Relaxation rate of a facilitated spin chain

In equilibrium the sites of an infinite chain independently hold 0 or 1, with probabilities 1/4 and 3/4. Site i is redrawn at rate 1 if at least one of the sets {i − 1}, {i − 2, i + 2} and {i + 1, i + 2} holds only 1's, and is frozen otherwise. Bound the generator's gap Δ.

All bounds are rounded outwards (lower ones down, upper ones up). The percentage width comes from the printed bounds.

Minus the generator is H = Σhᵢ, where hᵢ = g(1 − average over site i), and the rate g depends on the context, which is written with a dot for that site. A site with 11 on its right is always mobile, so that string can spread to free any site, and only constants are invariant.

On 2 free sites (in parentheses) between fixed ones, the nonzero blocks of H are
00(00,01,10,11)11 (and 5 more with this spectrum): [[3,−3,0,0], [−1,4,0,−3], [0,0,3,−3], [0,−1,−1,2]]/4, eigenvalues 0, 1/2, 1, 3/2
00(01,10,11)10: [[3,0,−3], [0,3,−3], [−1,−1,2]]/4, eigenvalues 0, 3/4, 5/4
00(10,11)00 (and 3 more with this spectrum): [[3,−3], [−1,1]]/4, eigenvalues 0, 1
01(00,01,10,11)01 (and 4 more with this spectrum): [[6,−3,−3,0], [−1,4,0,−3], [−1,0,4,−3], [0,−1,−1,2]]/4, eigenvalues 0, 1 (×2), 2

On 3 free sites, the slowest blocks of H are
00(000,001,010,011,100,101,110,111)11: [[3,−3,0,0,0,0,0,0], [−1,4,0,−3,0,0,0,0], [0,0,3,−3,0,0,0,0], [0,−1,−1,5,0,0,0,−3], [0,0,0,0,6,−3,−3,0], [0,0,0,0,−1,4,0,−3], [0,0,0,0,−1,0,4,−3], [0,0,0,−1,0,−1,−1,3]]/4, characteristic polynomial x(x − 1)²(256x⁵ − 1536x⁴ + 3392x³ − 3360x² + 1449x − 216), eigenvalues 0, 0.323, 0.566, 1 (×2), 1.23, …
01(000,001,010,011,100,101,110,111)00 (and 1 more with this spectrum): [[3,0,0,0,−3,0,0,0], [0,3,0,0,0,−3,0,0], [0,0,6,−3,0,0,−3,0], [0,0,−1,4,0,0,0,−3], [−1,0,0,0,4,0,−3,0], [0,−1,0,0,0,4,0,−3], [0,0,−1,0,−1,0,5,−3], [0,0,0,−1,0,−1,−1,3]]/4, characteristic polynomial x(2x − 1)(x − 1)²(2x − 3)²(4x² − 10x + 3), eigenvalues 0, (5 − √13)/4, 1/2, 1 (×2), 3/2 (×2), …

A short certificate, checked exactly, is M = 0.1{h₁,h₂} + 0.36{h₂,h₃} + 0.54{h₃,h₄} + 0.3{h₁,h₃} + 0.7{h₂,h₄} + {h₁,h₄} + ΣᵢΣ_P aᵢ(P) Pᵢ ≥ 0, where h = ΣP, with one projector P for each context:
context | a₁, a₂, a₃, a₄ | 1 − Σa
00·11 | 0.09, 0.28, 0.35, 0.24 | 0.04
01·00 | 0.07, 0.2, 0.2, 0.49 | 0.04
01·01 | 0, 0.18, 0.3, 0.48 | 0.04
01·10 | 0.1, 0.1, 0.3, 0.46 | 0.04
01·11 | 0, 0.05, 0.25, 0.66 | 0.04
10·01 | 0.3, 0, 0.1, 0.56 | 0.04
10·11 | 0.2, 0.35, 0.15, 0.26 | 0.04
11·00 | 0.07, 0.19, 0.35, 0.35 | 0.04
11·01 | 0, 0.25, 0.6, 0.11 | 0.04
11·10 | 0, 0.1, 0.45, 0.41 | 0.04
11·11 | 0.01, −0.02, 0.4, 0.57 | 0.04
The anticommutators have total weight 1 at each distance up to 3, as in H², and farther terms commute and have products ≥ 0. So the translates of M add up to at most H² − 0.04H, and Δ ≥ 0.04.

Upper bounds. A test function Σₓe^(ikx)uₓ gives Δ ≤ f/S, its Dirichlet form over its variance, per site. Below, [w] is 1 where the string w occurs and 0 elsewhere. For u = [000000] at k = 0, f sums probability × rate × |change|² over one direction of each move that contributes: 00000(1→0)11 27/65536 × 1/4 × 1; 1(1→0)00000 9/16384 × 1/4 × 1. S is the Fourier sum of the covariances at all distances, and both come from unrounded values. The best few distinct bounds from each length of string, with k the best multiple of π/2 or π/3 for each u:
u | mean | covariance at distance 0, 1, … | k | S | f | Δ ≤
[0] | 1/4 | 3/16 | 0 | 3/16 | 711/4096 | 237/256
[01] | 3/16 | 39/256, −9/256 | π | 57/256 | 891/4096 | 297/304
[11] | 9/16 | 63/256, 27/256 | 0 | 117/256 | 495/1024 | 55/52
[000] | 1/64 | 63/4096, 15/4096, 3/4096 | 0 | 99/4096 | 45/2048 | 10/11
[101] | 9/64 | 495/4096, −81/4096, 27/4096 | π | 711/4096 | 729/4096 | 81/79
[0000] | 1/256 | 255/65536, 63/65536, 15/65536, 3/65536 | 0 | 417/65536 | 63/16384 | 84/139
[00000] | 1/1024 | 0.000976, 0.000243, 0.0000601, 0.0000143, … | 0 | 1695/1048576 | 63/65536 | 336/565
[000000] | 1/4096 | 0.000244, 0.0000610, 0.0000152, 3.76×10⁻⁶, … | 0 | 6813/16777216 | 63/262144 | 448/757
Optimizing u on 2, 3, 7, 9 sites (2, 4, 64, 256 parameters, 0.5 s) gives Δ ≤ 0.895, 0.808, 0.393, 0.362 at k = 0.

Lower bounds. Let εₘ be the least nonzero level of m consecutive terms with the worst fixed boundary. Terms more than 2 apart commute, so their products are ≥ 0, and ‖h‖ ≤ 1. Squaring the block and adding its translates, as Knabe did, then gives Δ ≥ (mεₘ − 2²)/(m − 2), which no length below makes positive. More flexibly, a semidefinite program makes Σᵢⱼhᵢhⱼ/(m − |i − j|) − γΣhᵢ/m + Y⊗1 − 1⊗Y ≥ 0 on the block, where Y acts on the excited states of m − 1 terms, within each class of strings that they connect. Over all translates Y cancels and only distant products are missing, so H² ≥ γH and Δ ≥ γ.
m | largest matrix | εₘ ≥ | that boundary | unknowns in Y | γ | seconds
3 | 8 | 0.3232 | 00…11 | 73 | 0.0203 | 0.09
4 | 16 | 0.2455 | 00…11 | 394 | 0.125 | 0.2
5 | 32 | 0.2064 | 00…11 | 1774 | 0.128 | 2
6 | 64 | 0.1841 | 00…11 | 7630 | 0.128 | 86
7 | 128 | 0.1703 | 00…11 | – | not run | 0.2
8 | 256 | 0.1611 | 00…11 | – | not run | 0.9

What mattered at m = 5. Each version of that inequality is limited by a worst block state (uncertified), whose products at distance 0, 1, … add up to about the best γ, in units of its energy. With Y = 0 it has 16, 33, 29, 13, 9% of its energy on successive terms, whereas Y forces equal shares.
version | % of its energy in the leading contexts | products by distance | γ
Y = 0 | 00·11: 81, 01·11: 13, 01·01: 2, 11·11: 2, the rest: 2 | 1.000, −0.545, −0.577, 0.023, 0.001 | none
no products beyond distance 2 | 00·11: 86, 11·11: 4, 01·11: 3, 11·10: 2, the rest: 5 | 1.0000, −0.6275, −0.2952 | 0.0773
full | 00·11: 92, 01·11: 3, 01·01: 1, 11·11: 1, the rest: 3 | 1.000, −0.635, −0.262, 0.025, 0.001 | 0.128

So 0.128 ≤ Δ ≤ 0.362, a width of 65% of the upper bound.